SU(4) electrons at fillings 1/2, 4/5 and 5/3 of the n = 2 Landau level, with Yukawa repulsion

Electrons with four degenerate flavours on the infinite plane are confined to the n = 2 Landau level, with ν particles per flux quantum. Lengths are in magnetic lengths ℓ, and energies in e²/ℓ. The pair potential is v(r) = exp(−0.3r)/r, with transform v̂(k) = 2π/√(k² + 0.09). The level's form factor is F = 1 − x + (1/8)x², with x = k². We bound ε, the least interaction energy per particle less the uniform mean field, over all flavour states, in this projected model.

Bounds are rounded outwards: lower ones and their terms down, and upper ones (the trial states' energies) up. Gaps and percentages come from the printed numbers.

The guiding centres Rⱼ have a structure factor s = ⟨|Σⱼ exp(ik·Rⱼ)|²⟩/N ≥ 0, averaged over angles and without the mean density's peak. Write x = k² and [f] = ∫s f exp(−x/2) dx. A particle has on average aₘ = 2ν − 2(−1)ᵐ + [Lₘ] ≥ 0 partners of relative angular momentum m, with Laguerre's Lₘ(x). Swapping a pair's flavours gives −(−1)ᵐ, so the SU(4) generators' structure factor, also nonnegative, has moments [Lₘ]′ = 15/2 − (5/4)aₘ for even m and −15/2 + (3/4)aₘ for odd m. With U = (1 − x + (1/8)x²)² v̂/(4π), ε = ε₀ + [U]/2, where ε₀ = −½∫U exp(−x/2) dx = −0.29801, rounded down. Since s ≥ 0, any W ≤ U has [W] ≤ [U], and any Y ≥ 0 has [Y] ≥ 0. A certificate is a W whose moment the constraints bound from below. Interval arithmetic proves each inequality for all x > 0.

ν = 1/2.
W = 0.05275L₀ + 0.033875L₂ + 0.0517L₄ + 0.0055L₅ = 0.143825 − 0.30205x + 0.399075x²/2 − 0.2618x³/6 + 0.0792x⁴/24 − 0.0055x⁵/120 ≤ U
Y = 0.0002L₀ + 0.0001L₂ = 0.0003 − 0.0002x + 0.0001x²/2 ≥ 0

x | 0.5 | 1.2 | 2.5 | 4 | 7.7 | 9.5 | 17.4
U | 0.1837 | 0.0002 | 0.1605 | 0.2472 | 0.0906 | 1.249 | 54.98
W | 0.0374 | 0.00003 | 0.0785 | 0.1336 | 0.0885 | 1.205 | 54.83
Y | 0.0002 | 0.0001 | 0.0001 | 0.0003 | 0.0017 | 0.0029 | 0.0120

So [W] − [Y]′ = 0.2634 − 0.28765ν + 0.053a₀ + 0.034a₂ + 0.0517a₄ + 0.0055a₅, and ε ≥ −0.29801 + 0.05978 = −0.23823.

ν = 4/5.
W = 0.047675L₀ + 0.0313L₂ + 0.0468L₄ + 0.0033L₅ = 0.129075 − 0.2663x + 0.3451x²/2 − 0.2202x³/6 + 0.0633x⁴/24 − 0.0033x⁵/120 ≤ U
Y = 0.0001L₀ ≥ 0

x | 0.5 | 1.2 | 2.5 | 4 | 7.1 | 9.5 | 15 | 26.8
U | 0.1837 | 0.0002 | 0.1605 | 0.2472 | 0.0076 | 1.249 | 25.68 | 395
W | 0.0346 | −0.00003 | 0.0687 | 0.1229 | 0.0074 | 1.061 | 23.74 | 391
Y | 0.0001 | 0.0001 | 0.0001 | 0.0001 | 0.0001 | 0.0001 | 0.0001 | 0.0001

So [W] − [Y]′ = 0.2442 − 0.25815ν + 0.0478a₀ + 0.0313a₂ + 0.0468a₄ + 0.0033a₅, and ε ≥ −0.29801 + 0.01884 = −0.27917.

ν = 5/3. No short certificate was found that gains much.

Upper bounds come from Hartree–Fock states with full flavours and one partly filled. Uniform occupation f of a flavour gives its particles fε₀.

State | ν = 1/2 | ν = 4/5 | ν = 5/3
uniform occupation | −0.1490 | −0.2384 | −0.2582
stripes | −0.2082 (period 6.2) | −0.2576 (period 6.1) | −0.2731 (period 6.1)
triangular Wigner crystal | −0.1898 | −0.2610 (of holes) | −0.2697 (of holes)
triangular crystal of 2-particle bubbles | −0.1983 | −0.2591 (of holes) | −0.2745 (of holes)
triangular crystal of 3-particle bubbles | −0.2064 | −0.2481 (of holes) | −0.2733 (of holes)
triangular crystal of 4-particle bubbles | −0.2048 | – | −0.2689 (of holes)

Optimized lower bounds follow, first from the pair constraints up to a given m, and last with one group of them left out.

Constraints | ν = 1/2 | ν = 4/5 | ν = 5/3 | Time
s ≥ 0 alone | −0.2981 | −0.2981 | −0.2981 | –
m ≤ 1 | −0.2981 | −0.2981 | −0.2981 | 0.09 s
m ≤ 3 | −0.2981 | −0.2981 | −0.2981 | 0.1 s
m ≤ 5 | −0.2368 | −0.2786 | −0.2981 | 0.08 s
m ≤ 7 | −0.2368 | −0.2772 | −0.2981 | 0.1 s
m ≤ 11 | −0.2366 | −0.2771 | −0.2981 | 0.2 s
m ≤ 15 | −0.2366 | −0.2771 | −0.2981 | 0.3 s
m ≤ 19 | −0.2366 | −0.2771 | −0.2981 | 0.3 s
m ≤ 18 without aₘ ≥ 0 | −0.2981 | −0.2981 | −0.2981 | –
m ≤ 19 without the flavour channel | −0.2366 | −0.2771 | −0.2981 | –

With gaps relative to the best trial energy:
At ν = 1/2, −0.2366 ≤ ε ≤ −0.2082 (14%); at maximal polarization, the pair constraints of the one partly filled flavour give ε ≥ −0.2359.
At ν = 4/5, −0.2771 ≤ ε ≤ −0.2610 (6.2%); at maximal polarization, the pair constraints of the one partly filled flavour give ε ≥ −0.2665.
At ν = 5/3, −0.2981 ≤ ε ≤ −0.2745 (8.6%); at maximal polarization, the pair constraints of the one partly filled flavour give ε ≥ −0.2796.

The first amplitudes at the relaxations' optima are uncertified, and 0 means under 0.0005. They're left out for ν = 5/3.

m | 0 | 1 | 2 | 3 | 4 | 5 | 6 | 7
pseudopotential Vₘ | 0.307 | 0.172 | 0.194 | 0.144 | 0.173 | 0.102 | 0.0748 | 0.0588
ν = 1/2: aₘ with pair constraints | 0 | 2.19 | 0 | 0.52 | 0 | 0 | 1.88 | 3.41
in the best trial state | 0 | 1.96 | 0 | 1.29 | 0 | 1.61 | 0 | 1.96
ν = 4/5: aₘ with pair constraints | 0 | 3.22 | 0 | 2.94 | 0 | 0.78 | 4.25 | 0
in the best trial state | 0 | 3.00 | 0 | 3.04 | 0 | 3.18 | 0 | 3.35